Bazley's bounds for two anyons with statistics parameter 1/5 in a trap, with van der Waals repulsion

Two anyons in a plane gain the phase exp(iπα), α = 1/5, on exchange, and their wavefunction vanishes at contact. They have H = ½(p₁² + p₂² + r₁² + r₂²) + V in oscillator units, with V = 800/r⁶ at distance r. E is the second level with relative angular momentum −2 + α and an unexcited centre of mass.

Bounds are rounded outwards (lower ones down, upper ones up). Gaps come from the printed numbers.

Write the state as f(r) times the free r^(9/5) exp(−r²/4). On f, H = 19/5 + K + V, and means ⟨…⟩ have the weight r^(23/5) exp(−r²/2). Here Krᵏ = k rᵏ − k(k + 18/5) rᵏ⁻², so Kr² = −56/5 + 2r². ⟨Krᵏ⟩ = 0 gives ⟨r²⟩ = 28/5, ⟨r⁴⟩ = 1064/25, ⟨r⁶⟩ = 51072/125, ⟨r⁸⟩ = 2962176/625 and ⟨r¹⁰⟩ = 201427968/3125.

K has eigenfunctions f₀ = 1 and f₁ = 1 − (5/28)r², at 0 and 2, and ⟨f₁²⟩ = ⟨1 − (5/14)r² + (25/784)r⁴⟩ = 1 − 2 + 19/14 = 5/14. If P projects on the first n, Schwarz's inequality gives Bazley's V ≥ P(PV⁻¹P)⁻¹P. K plus this smaller operator is an n × n matrix with all other levels untouched, so its levels are lower bounds. V⁻¹ = r⁶/800 needs
⟨f₀|r⁶|f₀⟩ = ⟨r⁶⟩ = 51072/125
⟨f₀|r⁶|f₁⟩ = ⟨r⁶ − (5/28)r⁸⟩ = 51072/125 − 105792/125 = −10944/25
⟨f₁|r⁶|f₁⟩ = ⟨r⁶ − (5/14)r⁸ + (25/784)r¹⁰⟩ = 51072/125 − 211584/125 + 1798464/875 = 134976/175.
Normalized, V⁻¹ ≈ [[0.5107, −0.9156], [−0.9156, 2.700]], which is inverted before rounding.
For n = 2, inverting and adding K gives [[4.9963, 1.6947], [1.6947, 2.9453]], with second eigenvalue 3.9708 + √(1.0255² + 1.6947²) ≈ 5.952. Merging all its eigenvalues, 1.990 and 5.952, with the untouched 4, 6, … leaves E − 19/5 ≥ 4.000.

Against the weight's r^(23/5), ⟨r⁻⁶⟩ diverges, so first-order theory gives no upper bound. Here are the bounds on E − 19/5, with gaps relative to V's shift of this level, about 2.69.
n | lower | below the final upper bound
2 | 4.000 | 26%
3 | 4.127 | 21%
4 | 4.370 | 12%
8 | 4.6783 | 0.31%
16 | 4.68596 | 0.024%
32 | 4.686576 | 0.00066%
Inner projections and Rayleigh–Ritz on 24 powers of r, odd ones included and the trial ones starting at r (0.25 s), give 4.6865916 ≤ E − 19/5 ≤ 4.6865937. Altogether 8.4865916 ≤ E ≤ 8.4865937.